How small can the astatine atom be?

The astatine atom has 85 electrons and a fixed nucleus, with H = Σᵢ(−½∇ᵢ² − 85/rᵢ) + W (continuum, nonrelativistic, atomic units), where W sums 1/rᵢⱼ over 3570 pairs. What do bounds on energies prove about ⟨Σrᵢ⟩, ⟨Σrᵢ²⟩ and ⟨Σ1/rᵢ²⟩ in an exact ground state, of energy E?

Bounds are rounded outwards (lower ones down, upper ones up), as are the two percentages that pin ⟨Σ1/rᵢ²⟩. The gap and percentages come from the printed numbers.

The Hartree–Fock determinant [Xe] 4f¹⁴ 5d¹⁰ 6s² 6p⁵ ²P° gives E ≤ −21266. So for an observable A and any number t, a lower bound L on H + tA gives, in the ground state, t⟨A⟩ ≥ L − E ≥ L + 21266. Smearing the 85 electrons to Gaussians of width s lowers their repulsion, and their difference from a screening charge (charges q shaped like exp(−r²/a²)) has a positive Coulomb energy. Dropping that square gives Onsager's inequality W ≥ Σᵢu(rᵢ) − D, with u(r) = maxₛ[Σq erf(r/√(a² + s²))/r − 1/(√(2π)s)] and D = ΣΣqq′/√(π(a² + a′²)). That leaves independent electrons, whose lowest levels we add up. At t = 0, (q, a) = (4, 0.026), (16, 0.096), (37.5, 0.31), (25.6, 0.99) gives D ≤ 8365.09 (the unrounded sum of self-energies near 246, 1064, 1810, 264 and cross terms near 726, 544, 117, 2086, 465, 1044). At a few radii, with one term for each Gaussian and the smeared electron's self-energy last, adding the terms as rounded:

r | best s | u(r) | screened charge 85 − ru
0.01 | 0.013 | 149 + 186 + 136 + 29 − 31 = 469 | 80.3
0.03 | 0.017 | 110 + 179 + 136 + 29 − 23 = 431 | 72.1
0.1 | 0.037 | 39.9 + 132.9 + 131.0 + 29.1 − 10.8 = 322.1 | 52.8
0.3 | 0.087 | 13.3 + 53.3 + 101.5 + 28.2 − 4.6 = 191.7 | 27.5
1 | 0.31 | 4.00 + 16.00 + 37.45 + 21.18 − 1.29 = 77.34 | 7.7
3 | 1.2 | 1.33 + 5.33 + 12.49 + 8.48 − 0.33 = 27.30 | 3.1

Lower bounds on the filled levels of −½∇² − 85/r + u are 1s² −3157.27, 2s² −541.30, 2p⁶ −523.62, 3s² −133.33, 3p⁶ −124.48, 3d¹⁰ −107.54, 4s² −31.79, 4p⁶ −27.77, 4d¹⁰ −20.22, 4f¹⁴ −9.90, 5s² −6.42, 5p⁶ −4.95, 5d¹⁰ −2.44, 6s² −1.17, 6p⁵ −0.86, so E ≥ −13272.38 − 8365.09 ≥ −21638. That gap, 372 or 1.7% of the upper bound's size, gets divided by t, so t can't be small, while a large t distorts the atom.

The virial theorem puts the kinetic energy at T ≤ 21638. Hardy's inequality gives ⟨Σ1/rᵢ²⟩ ≤ 8T ≤ 173104. Filling oscillator shells, 2 × 1.5 + 6 × 2.5 + 12 × 3.5 + 20 × 4.5 + 30 × 5.5 + 15 × 6.5 = 412.5, gives ⟨Σrᵢ²⟩ ≥ 412.5²/2T ≥ 3.9. Filling hydrogenic ones gives ⟨Σ1/rᵢ⟩ ≤ 2√((2/2 + 8/8 + 18/18 + 32/32 + 25/50)T) ≤ 625, so ⟨Σrᵢ⟩ ≥ 85²/625 ≥ 11.5. Adding tA to the one-electron potential, and refitting the screening, gives, around the best t:

A | t | L | ⟨A⟩
Σ1/rᵢ² | −0.02 | −22477 | ≤ 60550
Σ1/rᵢ² | −0.05 | −24116 | ≤ 57000
Σ1/rᵢ² | −0.1 | −29490 | ≤ 82240
Σ1/rᵢ² | 0.03 | −20613 | ≥ 21766
Σ1/rᵢ² | 0.07 | −19534 | ≥ 24742
Σ1/rᵢ² | 0.15 | −17943 | ≥ 22153
Σrᵢ | 50 | −19857 | ≥ 28.1
Σrᵢ | 100 | −18363 | ≥ 29.0
Σrᵢ | 200 | −15699 | ≥ 27.8
Σrᵢ² | 30 | −20919 | ≥ 11.5
Σrᵢ² | 70 | −20265 | ≥ 14.3
Σrᵢ² | 150 | −19235 | ≥ 13.5

With the term 70r², (q, a) = (2.7, 0.021), (9.6, 0.068), (23.5, 0.18), (49.3, 0.45) gives D ≤ 10391.03 and, per electron, the lower bounds 1s² −3116.40, 2s² −503.31, 2p⁶ −485.35, 3s² −98.11, 3p⁶ −89.12, 3d¹⁰ −71.76, 4s² 2.98, 4p⁶ 7.05, 4d¹⁰ 14.68, 4f¹⁴ 24.88, 5s² 41.76, 5p⁶ 43.83, 5d¹⁰ 47.52, 5f⁷ 51.63, so H + tA ≥ −9873.57 − 10391.03 ≥ −20265. Hence ⟨Σrᵢ²⟩ ≥ (−20265 + 21266)/70 ≥ 14.3. Compared with t = 0, this filling has 7 more in 5f, with 2 fewer in 6s and 5 fewer in 6p.

With the term 100r, (q, a) = (2.5, 0.02), (9.7, 0.067), (25.5, 0.18), (47.2, 0.44) gives D ≤ 10707.63 and, per electron, the lower bounds 1s² −3106.30, 2s² −488.25, 2p⁶ −471.27, 3s² −76.56, 3p⁶ −68.08, 3d¹⁰ −51.85, 4s² 31.98, 4p⁶ 35.90, 4d¹⁰ 43.17, 4f¹⁴ 52.67, 5s² 74.51, 5p⁶ 76.48, 5d¹⁰ 79.93, 5f⁷ 83.79, so H + tA ≥ −7654.65 − 10707.63 ≥ −18363. Hence ⟨Σrᵢ⟩ ≥ (−18363 + 21266)/100 ≥ 29.0.

The term −0.05/r² lowers the effective l of s states to √(¼ − 0.1) − ½ = −0.11. Then (q, a) = (3.7, 0.022), (15.7, 0.09), (37.4, 0.3), (26.3, 0.96) gives D ≤ 8531.43 and, per electron, the lower bounds 1s² −4109.37, 2s² −635.65, 2p⁶ −545.25, 3s² −153.66, 3p⁶ −128.54, 3d¹⁰ −108.72, 4s² −36.80, 4p⁶ −28.52, 4d¹⁰ −20.23, 4f¹⁴ −9.62, 5s² −7.51, 5p⁶ −5.01, 5d¹⁰ −2.34, 6s² −1.30, 6p⁵ −0.86, so H + tA ≥ −15584.38 − 8531.43 ≥ −24116. Hence ⟨Σ1/rᵢ²⟩ ≤ (−24116 + 21266)/(−0.05) ≤ 57000.

For comparison, per electron in the determinant's (not canonical) orbitals:

subshell | ⟨1/r²⟩ | ⟨r⟩ | ⟨r²⟩
1s | 14294 | 0.0178 | 0.000423
2s | 1610 | 0.0747 | 0.00653
2p | 538 | 0.0631 | 0.00481
3s | 372 | 0.187 | 0.0399
3p | 124 | 0.178 | 0.0365
3d | 72.7 | 0.155 | 0.0279
4s | 97.1 | 0.406 | 0.185
4p | 32.2 | 0.407 | 0.188
4d | 17.8 | 0.408 | 0.192
4f | 10.4 | 0.408 | 0.197
5s | 21.7 | 0.881 | 0.866
5p | 6.88 | 0.937 | 0.985
5d | 3.11 | 1.10 | 1.39
6s | 2.85 | 2.27 | 5.78
6p | 0.777 | 2.70 | 8.34
sum over all 85 | 38087 | 53.0 | 81.6

So ⟨Σ1/rᵢ²⟩, of which 1s supplies 75%, is pinned between 64% and 150% of the determinant's value. The bound on ⟨Σrᵢ⟩ reaches 55% (from T alone, 22%), and that on ⟨Σrᵢ²⟩, of which 6p supplies 51%, reaches 18% (from T alone, 4.8%). Neither gets an upper bound, since for t < 0 the energy is unbounded below.